Temple's bound for H₅⁴⁺ as a piece of the body-centred cubic lattice

Nuclei 1–5, each of charge 1, are fixed at (0,0,0), (0,0,2), (0,2,2), (1,1,1) and (2,2,2), in units of 2/√3. An electron in ℝ³, at distances r₁, …, r₅ from them, has H = −½Δ − 1/r₁ − … − 1/r₅ in atomic units. We enclose its ground energy E from a trial function's mean ⟨H⟩ and variance σ².

Bounds are rounded outwards (lower ones down, upper ones up), and gaps come from the printed numbers. Each basis's ⟨H⟩ and Eckart's numerator are rounded up, and ρ and Eckart's denominator down.

The point group C₂ makes the sites within {1,5} and {2,3} equivalent. The distances, which the sums use unrounded, are
site | to 1 | to 2 | to 3 | to 4 | to 5 | others' charge/distance, summed | ⟨H⟩ in its 1s orbital
1 | 0 | 2.31 | 3.27 | 2 | 4 | 1.49 | −1.95
2 | 2.31 | 0 | 2.31 | 2 | 3.27 | 1.67 | −2.11
4 | 2 | 2 | 2 | 0 | 2 | 2.00 | −2.39

The ground state has no node, so the group leaves it unchanged, and all trial functions below are invariant too. If ρ is at most the next level of that symmetry, then ⟨(H−E)(H−ρ)⟩ ≥ 0, so E ≥ ⟨H⟩ − σ²/(ρ − ⟨H⟩) once ⟨H⟩ < ρ. Birman–Schwinger with N Sturmian shells on each of the 5 sites and a bounded tail certifies these floors under the first three such levels:
N | lowest | second | third | time
2 | −3.01 | −2.72 | −2.63 | 10 ms
4 | −2.63 | −1.99 | −1.74 | 20 ms
6 | −2.61 | −1.93 | −1.63 | 70 ms
8 | −2.60 | −1.92 | −1.61 | 0.2 s
11 | −2.592 | −1.913 | −1.593 | 2.3 s
So take ρ = −1.92.

As a first trial function u, add up
2e^(−0.6rᵢ²) + 2e^(−4rᵢ²) for i = 1,5;
4e^(−0.6rᵢ²) + 3e^(−4rᵢ²) for i = 2,3;
e^(−0.12r₄²) + 10e^(−0.6r₄²) + 5e^(−4r₄²).
With T = −½Δ and V = T − H, normalized u has ⟨T⟩ = 0.594, ⟨V⟩ = 3.139, ‖Tu‖² = 1.205, 2⟨Tu,Vu⟩ = 5.485 and ⟨V²⟩ = 11.145. So ⟨H⟩ is in [−2.545, −2.544] and σ² = ‖Hu‖² − ⟨H⟩² ≈ 1.205 − 5.485 + 11.145 − 6.476, from unrounded integrals, is at most 0.390, which gives E ≥ −2.545 − 0.390/0.624 ≥ −3.17.

Now give each site Gaussians with exponents 0.03×2.5ʲ, j = 0–31 for s, 1–10 for p, 1–6 for d and 2–4 for f, and keep their combinations of that symmetry; the interval integrals take 5.0 s. Temple uses the Ritz vector, and Lehmann's bound is Temple's maximized over the basis, which grows in j or in angular momentum, whichever gives the smaller σ². The split is the percentage of σ² within 0.1 of a site, from 0.1 to 1, and beyond 1 (uncertified).
basis | size | ⟨H⟩ | σ² ≤ | split | Temple | Lehmann | its gap/(−E)
s, j≤3 | 12 | −2.507 | 0.538 | 33/52/15 | −3.43 | −3.34 | 32%
s, j≤6 | 21 | −2.555 | 0.336 | 68/20/12 | −3.09 | −3.01 | 18%
s, j≤10 | 33 | −2.557 | 0.124 | 42/26/32 | −2.76 | −2.73 | 6.7%
sp, j≤10 | 103 | −2.5891 | 0.0532 | 90/6/4 | −2.669 | −2.665 | 2.9%
sp, j≤15 | 118 | −2.5891 | 0.00999 | 53/24/23 | −2.605 | −2.603 | 0.54%
sp, j≤20 | 133 | −2.58910 | 0.00533 | 12/45/43 | −2.5971 | −2.5959 | 0.26%
spd, j≤20 | 211 | −2.59002 | 0.000772 | 70/16/14 | −2.5912 | −2.5911 | 0.042%
spd, j≤25 | 226 | −2.590024 | 0.000323 | 28/38/34 | −2.59051 | −2.59038 | 0.014%
spdf, j≤25 | 277 | −2.590043 | 0.000109 | 62/24/14 | −2.59021 | −2.59017 | 0.0049%
spdf, j≤31 | 295 | −2.5900439 | 5.83×10⁻⁵ | 29/45/26 | −2.590131 | −2.590091 | 0.0018%
In the last row Temple's bound is 5.83×10⁻⁵/0.670 ≈ 8.7×10⁻⁵ under ⟨H⟩, and beats the Sturmian floor −2.592.

Raising the top exponent from 286 to 27940 divides σ² by 5.3 and lifts Temple's bound by 0.064, while the unrounded ⟨H⟩ moves by 6×10⁻⁶. A missing cusp costs variance in proportion to (charge × ψ)² at the site. The best ψ has |ψ| = 0.16 at {1,5}, |ψ| = 0.27 at {2,3} and |ψ| = 0.52 at {4}, which, counting every site, predicts shares of 11%, 31% and 58%; within 0.1 of the sites, the row sp, j≤10 has 11%, 32% and 57%.

Leaving out some of the 295 functions moves the two unrounded bounds as follows:
left out | ⟨H⟩ rises by | Lehmann falls by
j>10 | 6.3×10⁻⁶ | 0.069
exponents up to 0.075 | 1.8×10⁻⁷ | 1.6×10⁻⁶
p | 0.0015 | 0.013
d | 0.00057 | 0.0036
f | 2.0×10⁻⁵ | 0.00021
those on {1,5} | 0.0055 | 0.0097
those on {2,3} | 0.018 | 0.014
those on {4} | 0.025 | 0.035

The second level's floor from N = 2, −2.72, is under E itself and can't serve as ρ. With ρ = −1.99 from N = 4, Temple's last gap would be 9.7×10⁻⁵ in place of 8.7×10⁻⁵. Ignoring symmetry, ρ couldn't exceed the first excited level, about −2.036 (uncertified), which would widen the gap at least 1.2-fold. Lehmann's method with two levels under ρ = −1.6 gives E ≥ −2.590076. Its floor for the second level of this symmetry, with the second Ritz value, puts that level in [−1.908719, −1.908626], which is [0.68132, 0.68145] above E. By Eckart's inequality, at most (⟨H⟩ − E)/(ρ − E) ≤ 3.3×10⁻⁵/0.670 ≤ 5.0×10⁻⁵ of the last Ritz vector's squared norm lies outside the true state. Altogether −2.590076 ≤ E ≤ −2.5900439.